The magnetization curve of the spin-(½, 3/2, ½) Heisenberg diamond chain with bonds between its nodes

Each cell n ∈ ℤ has spins aₙ, bₙ and cₙ of lengths ½, 3/2 and ½ (ħ = 1), and

H = H₀ − h Sᶻ_total, with H₀ = Σₙ [−aₙ·bₙ − aₙ·cₙ − bₙ·aₙ₊₁ − cₙ·aₙ₊₁ + 2 bₙ·cₙ + aₙ·aₙ₊₁].

Bound M, the ground state's Sᶻ per cell, for h ≥ 0.

Bounds on energies, M and h are rounded outwards (lower ones down, upper ones up).

Let e(h) be the ground-state energy per cell. At h = 3, the translates of

K = −a₁·b₁ − a₁·c₁ − b₁·a₂ − c₁·a₂ + 2 b₁·c₁ + a₁·a₂ − 1.5 aᶻ₁ − 1.5 aᶻ₂ − 3 bᶻ₁ − 3 cᶻ₁

add up to H. The lowest sectors of K begin at −3.636 for total Sᶻ = 0 (8 states), −6.25 for 1 (7), −7.75 for 2 (4) and −7.75 for 3 (1). So e(3) ≥ −7.75.

Below, L ≤ e comes in the same way from clusters of up to eight spins, with the best added operator that cancels between translates. A matrix-product state with ⟨H₀⟩ ≤ ε and magnetization m (both rounded safely) gives e ≤ U = ε − hm, rounded up. Reversing all spins shows that M ≥ 0 for h > 0. A ground state at h is a trial state at h′, so (h′ − h)M ≤ U(h) − L(h′), and the best h′ on each side gives the last column. A cluster certificate proves M = 2.5 for h > 3.001.

h | ε | m | U | L | proved M
0 | −3.24999 | 1.5 | −3.24999 | −3.25001 | within ±1.51
0.25 | −3.24999 | 1.5 | −3.62499 | −3.62501 | 1.49992 to 1.50001
0.5 | −3.24999 | 1.5 | −3.99999 | −4.00001 | 1.49996 to 1.50001
0.75 | −3.24999 | 1.5 | −4.37499 | −4.37501 | 1.49997 to 1.50001
1 | −3.24999 | 1.5 | −4.74999 | −4.75001 | 1.49998 to 1.50001
1.25 | −3.24999 | 1.5 | −5.12499 | −5.12501 | 1.49998 to 1.50001
1.5 | −3.24999 | 1.5 | −5.49999 | −5.50001 | 1.49998 to 1.50001
1.75 | −3.24999 | 1.5 | −5.87499 | −5.87501 | 1.49998 to 1.50001
2 | −3.24999 | 1.5 | −6.24999 | −6.25001 | 1.49999 to 1.50001
2.25 | −3.24999 | 1.5 | −6.62499 | −6.62501 | 1.49999 to 1.50002
2.5 | −3.24999 | 1.5 | −6.99999 | −7.00001 | 1.49999 to 1.50002
2.75 | −3.24999 | 1.5 | −7.37499 | −7.37501 | 1.49999 to 1.50004
3 | −3.24999 | 1.5 | −7.74999 | −7.75 | 1.49 to 2.5
3.25 | −0.25 | 2.5 | −8.375 | −8.375 | 2.5

The trial energy −3.24999 − 1.5h exceeds L(0) by at most 0.00002 and L(3) by at most 0.00001, so 1.5 − 0.00002/h ≤ M ≤ 1.5 + 0.00001/(3 − h) in between. For 0.75 ≤ h ≤ 2.25, this keeps M within 1.49997 to 1.50002, where 3/2 is 3/5 of saturation. The trial state at h = 0 has, averaged over n, ⟨aᶻₙ⟩ = 0.500, ⟨bᶻₙ⟩ = 1.250, ⟨cᶻₙ⟩ = −0.250, ⟨aₙ·bₙ⟩ = 0.625, ⟨aₙ·cₙ⟩ = −0.125, ⟨bₙ·aₙ₊₁⟩ = 0.625, ⟨cₙ·aₙ₊₁⟩ = −0.125, ⟨bₙ·cₙ⟩ = −1.250 and ⟨aₙ·aₙ₊₁⟩ = 0.250.

At h = 1.5, the rows 0 and 3 give (−3.25001 + 5.49999)/1.5 ≤ M ≤ (−5.49999 + 7.75)/1.5.

The rounded table can't prove an exactly flat plateau, but it limits how wide one can be. A state of magnetization M has ⟨H₀⟩ ≥ L + hM for every row of the first table. To be a ground state it must lie at or below every trial energy, which is possible only between the fields listed here for chosen values of M.

M | ⟨H₀⟩ ≥ | lowest h | highest h
1/2 | −3.25001 | 0 | (−3.24999 + 3.25001)/(1.5 − 0.5) ≤ 0.01
3/2 | −3.25 | 0 | (−0.25 + 3.25)/(2.5 − 1.5) ≤ 3.00